Replacing the long-range repulsion in a 12-dot piece of the triangular lattice by a short-range lower bound

The dots, with one orbital each, lie on a triangular grid:

 1   2   3   4
   5   6   7   8
     9  10  11  12

The 23 nearest-neighbour bonds are 1–2–3–4, 5–6–7–8, 9–10–11–12, 1–5, 2–5, 2–6, 3–6, 3–7, 4–7, 4–8, 5–9, 6–9, 6–10, 7–10, 7–11, 8–11 and 8–12. The Hamiltonian is H = −t Σ hᵢⱼ + U Σ nᵢ↑nᵢ↓ + Σ Vᵢⱼnᵢnⱼ, where hᵢⱼ = Σσ (c†ᵢσ cⱼσ + h.c.) hops along a bond. Here t = 1 and U = 20, so energies are in units of t. The last sum has each pair of dots once. At r spacings apart, Vᵢⱼ is 4/r rounded to 0.01.

E₀ is the lowest energy of this finite extended Hubbard model with three electrons. How much of the repulsion can a short-range model keep, while staying below it as an operator?

Bounds are rounded outwards (lower ones down, upper ones up), and the uniform repulsion W is rounded down. Errors come from the printed numbers.

Up to one-body terms the repulsion is ½Σᵢⱼ Vᵢⱼnᵢnⱼ, with Vᵢᵢ = U. Its rows for inequivalent dots are:
dot 1: 20.00, 4.00, 2.00, 1.33, 4.00, 2.31, 1.51, 1.11, 2.00, 1.51, 1.15, 0.92
dot 2: 4.00, 20.00, 4.00, 2.00, 4.00, 4.00, 2.31, 1.51, 2.31, 2.00, 1.51, 1.15
dot 3: 2.00, 4.00, 20.00, 4.00, 2.31, 4.00, 4.00, 2.31, 2.00, 2.31, 2.00, 1.51
dot 4: 1.33, 2.00, 4.00, 20.00, 1.51, 2.31, 4.00, 4.00, 1.51, 2.00, 2.31, 2.00
dot 5: 4.00, 4.00, 2.31, 1.51, 20.00, 4.00, 2.00, 1.33, 4.00, 2.31, 1.51, 1.11
dot 6: 2.31, 4.00, 4.00, 2.31, 4.00, 20.00, 4.00, 2.00, 4.00, 4.00, 2.31, 1.51

Put xᵢ = nᵢ − ρᵢ, with ρ = (0.33, 0.26, 0.19, 0.18, 0.3, 0.24, 0.24, 0.3, 0.18, 0.19, 0.26, 0.33) rounded from the symmetry-averaged density of H's numerical ground state, so that Σxᵢ = 0; all eigenvalues below are on such neutral vectors. If V − W is positive semidefinite on them, dropping ½x·(V − W)x can only lower the energy. This is Onsager's argument, and it leaves the repulsion W and a one-body potential. The simpler model's ground state, tried in the full H, also gives an upper bound. A uniform on-site W can be as large as V's least eigenvalue, 14.434, whose charge pattern is (0.05, 0.24, −0.44, 0.27, −0.35, 0.23, 0.23, −0.35, 0.27, −0.44, 0.24, 0.05). With W = 14.43, the dropped term's mean in H's numerical ground state is spread over V's eigenvectors as follows.

eigenvalue v | ⟨x²⟩ along it | ½(v − 14.43)⟨x²⟩
14.434 | 0.2305 | 0.0005
14.450 | 0.2511 | 0.003
14.895 | 0.2085 | 0.048
15.237 | 0.2716 | 0.110
15.277 | 0.2663 | 0.113
15.850 | 0.2300 | 0.163
16.919 | 0.2551 | 0.317
17.349 | 0.1889 | 0.276
20.244 | 0.1352 | 0.393
21.055 | 0.1377 | 0.456
25.864 | 0.0655 | 0.374

A small semidefinite program then chooses, for each of three ranges, a W that is positive semidefinite on neutral vectors and makes that mean nearly least, and V − W ⪰ 0 is checked exactly after rounding. The table has one entry of each symmetry class where some W isn't 0.

dot or pair | V | W on-site | W up to one bond | W up to two bonds
1 | 20.00 | 15.67 | 17.67 | 18.98
2 | 20.00 | 14.28 | 17.02 | 18.32
3 | 20.00 | 13.97 | 16.77 | 17.82
4 | 20.00 | 15.56 | 17.35 | 18.28
5 | 20.00 | 14.16 | 17.16 | 18.52
6 | 20.00 | 14.21 | 16.46 | 17.85
1–2 | 4.00 | 0 | 1.59 | 2.76
1–5 | 4.00 | 0 | 1.62 | 2.86
2–3 | 4.00 | 0 | 1.36 | 2.12
2–5 | 4.00 | 0 | 1.32 | 2.54
2–6 | 4.00 | 0 | 1.04 | 2.15
3–4 | 4.00 | 0 | 1.49 | 2.10
3–6 | 4.00 | 0 | 1.10 | 1.86
3–7 | 4.00 | 0 | 1.21 | 1.86
4–7 | 4.00 | 0 | 1.15 | 2.14
4–8 | 4.00 | 0 | 1.50 | 2.53
5–6 | 4.00 | 0 | 1.18 | 2.23
6–7 | 4.00 | 0 | 0.98 | 1.87
1–3 | 2.00 | 0 | 0 | 0.46
1–6 | 2.31 | 0 | 0 | 0.79
1–9 | 2.00 | 0 | 0 | 0.80
2–4 | 2.00 | 0 | 0 | 0.36
2–7 | 2.31 | 0 | 0 | 0.46
2–9 | 2.31 | 0 | 0 | 0.81
2–10 | 2.00 | 0 | 0 | 0.17
3–5 | 2.31 | 0 | 0 | 0.54
3–8 | 2.31 | 0 | 0 | 0.54
3–9 | 2.00 | 0 | 0 | 0.15
3–10 | 2.31 | 0 | 0 | 0.17
4–6 | 2.31 | 0 | 0 | 0.44
5–7 | 2.00 | 0 | 0 | 0.24

Each interacting model's energy is certified by Cholesky factorization in every spin sector, in about 0.06 s. The best determinant found gives −2.265, which is 0.861 above the last row's upper bound. Errors are measured from that bound, as shares of this correlation energy.

W | largest eigenvalue of V − W | dropped term's mean in H's state | Σ⟨nᵢ↑nᵢ↓⟩ in the simpler model | E₀ ≥ | E₀ ≤ | lower bound's error
none (Hartree) | 25.86 | 18.418 | 0.22 | −23.389 | 1.649 | 2353%
uniform on-site | 11.43 | 2.254 | 0.02 | −5.563 | −2.895 | 283%
on-site | 11.19 | 2.018 | 0.02 | −5.324 | −2.895 | 255%
up to one bond | 4.86 | 0.486 | 0.01 | −3.632 | −3.106 | 59%
up to two bonds | 0.43 | 0.096 | 0.01 | −3.224 | −3.126 | 11%
all of V | 0.00 | 0.000 | 0.01 | −3.127 | −3.126 | –

Cutting V off in the fluctuations x, while keeping the one-body potential, isn't safe. Taking U alone or U and the bonds' Vᵢⱼ as W leaves least eigenvalues of −5.57 and −5.86 in V − W, and gives energies of about 0.687 and −2.824, both above E₀.